Random springs in a harmonic star lattice: the zero-point energy

Atoms of mass 1 on the infinite star lattice (the 3.12.12 tiling, whose triangles are joined by link bonds) have one displacement x each. A site has 2 triangle bonds and 1 link bond. A bond costs ½K(x_i − x_j)², with K = 2 (triangle) and 1 (link), and each site has a tether x². Independently, with probability 2/3, each bond has its stiffness multiplied by 3.
Bound the quantum ground-state energy per atom, e, with ħ = 1.

Bounds and ranges, including those in percent, are rounded outwards (lower ends down, upper ends up). Gaps and other percentages come from the printed bounds.

Let ξ = 1 or 3 be the factor on a bond's stiffness, so that ξ_k = ⟨ξᵏ⟩ = 7/3, 19/3, 55/3, 163/3. With D the force-constant matrix in mass-weighted coordinates, e = ½ tr √D per atom. This is 1.283974 to 1.283975 if every ξ = 1, and 1.955991 to 1.955992 if every ξ = 3. It is jointly concave in the ξ's and, as a trace norm, jointly convex in their square roots. By Jensen's inequality, the uniform crystal with ξ = 7/3 gives e ≤ 1.7623, and that with ξ = 2.214 ≤ ⟨√ξ⟩² gives e ≥ 1.7251. Raising one ξ lowers D^(−1/2), and with it the slope of e in any other, so e is also concave in the probability. Two pure domains thus give e ≥ 1/3 × 1.283974 + 2/3 × 1.955991 ≥ 1.7319.

At most μ₀ = 1 mode per atom can have ω > 0. The moments μ_k = tr Dᵏ per atom are sums over closed walks on the springs. Staying on one has the weight K(1/m_i + 1/m_j), and stepping to another at the same atom ±K/m (a tether is a spring with one end fixed). Using one bond j times brings a factor ξ_j:
μ₁ = 2 + 5ξ₁ = 41/3
μ₂ = 4 + 20ξ₁ + 18ξ₂ + 16ξ₁² = 2266/9
μ₃ = 8 + 60ξ₁ + 108ξ₂ + 96ξ₁² + 68ξ₃ + 168ξ₁ξ₂ + 8ξ₁³ = 140012/27
μ₄ = 16 + 160ξ₁ + 432ξ₂ + 384ξ₁² + 544ξ₃ + 1344ξ₁ξ₂ + 64ξ₁³ + 264ξ₄ + 832ξ₁ξ₃ + 432ξ₂² + 320ξ₁²ξ₂ − 64ξ₁⁴ = 9093368/81

Now 2e sums ω over the modes, and μ_k sums ω²ᵏ. By Hölder's inequality, e ≤ ½√(μ₀μ₁) ≤ 1.8485 and e ≥ ½√(μ₁³/μ₂) ≥ 1.5920. Polynomials that are nonnegative for ω ≥ 0 and have no odd power beyond ω, summed over the modes, do better:
(ω − 2)²(ω − 5)²(ω² + 14ω + 59) = ω⁶ − 68ω⁴ + 2211ω² − 6860ω + 5900 ≥ 0, so 13720e ≤ 5900μ₀ + 2211μ₁ − 68μ₂ + μ₃, or e ≤ 1.7626.
ω(ω − 3)²(ω − 5)²(79ω³ + 1264ω² + 7201ω + 15360) = 79ω⁸ − 5597ω⁶ + 145549ω⁴ − 2066175ω² + 3456000ω ≥ 0, so 6912000e ≥ 2066175μ₁ − 145549μ₂ + 5597μ₃ − 79μ₄, or e ≥ 1.6994.

Such polynomials with n double roots need the moments up to μ_2n, and the best roots are Gauss nodes. The moments are exact, from an expansion in the fluctuations of ξ with the listed number of terms.
n | μ_2n/μ_(2n−1) | terms | e ≥ | e ≤ | gap/upper bound | seconds from n − 1 to n
2 | 21.6 | 51 | 1.705 | 1.756 | 2.9% | 0.002
3 | 22.7 | 230 | 1.7359 | 1.7473 | 0.65% | 0.003
4 | 23.3 | 934 | 1.74323 | 1.74624 | 0.17% | 0.007
5 | 23.7 | 3716 | 1.74512 | 1.74600 | 0.050% | 0.02
6 | 23.9 | 14334 | 1.745705 | 1.745949 | 0.014% | 0.06
8 | 24.3 | 208899 | 1.745913 | 1.745936 | 0.0013% | 1
9 | 24.5 | 791811 | 1.745927 | 1.745935 | 0.00046% | 6
In all, 1.745927 ≤ e ≤ 1.745935.

The random mixture lies 0.804% to 0.806% above two pure domains. At other probabilities, with n = 9:
probability | μ₁ | μ₂ | e ≥ | e ≤ | excess over domains
0.1 | 8 | 83.44 | 1.356705 | 1.356709 | 0.409% to 0.410%
0.25 | 9.5 | 124 | 1.463581 | 1.463587 | 0.799% to 0.800%
0.5 | 12 | 198 | 1.635599 | 1.635607 | 0.963% to 0.965%
0.75 | 14.5 | 280 | 1.799769 | 1.799776 | 0.658% to 0.660%
0.9 | 16 | 333.04 | 1.894454 | 1.894460 | 0.299% to 0.301%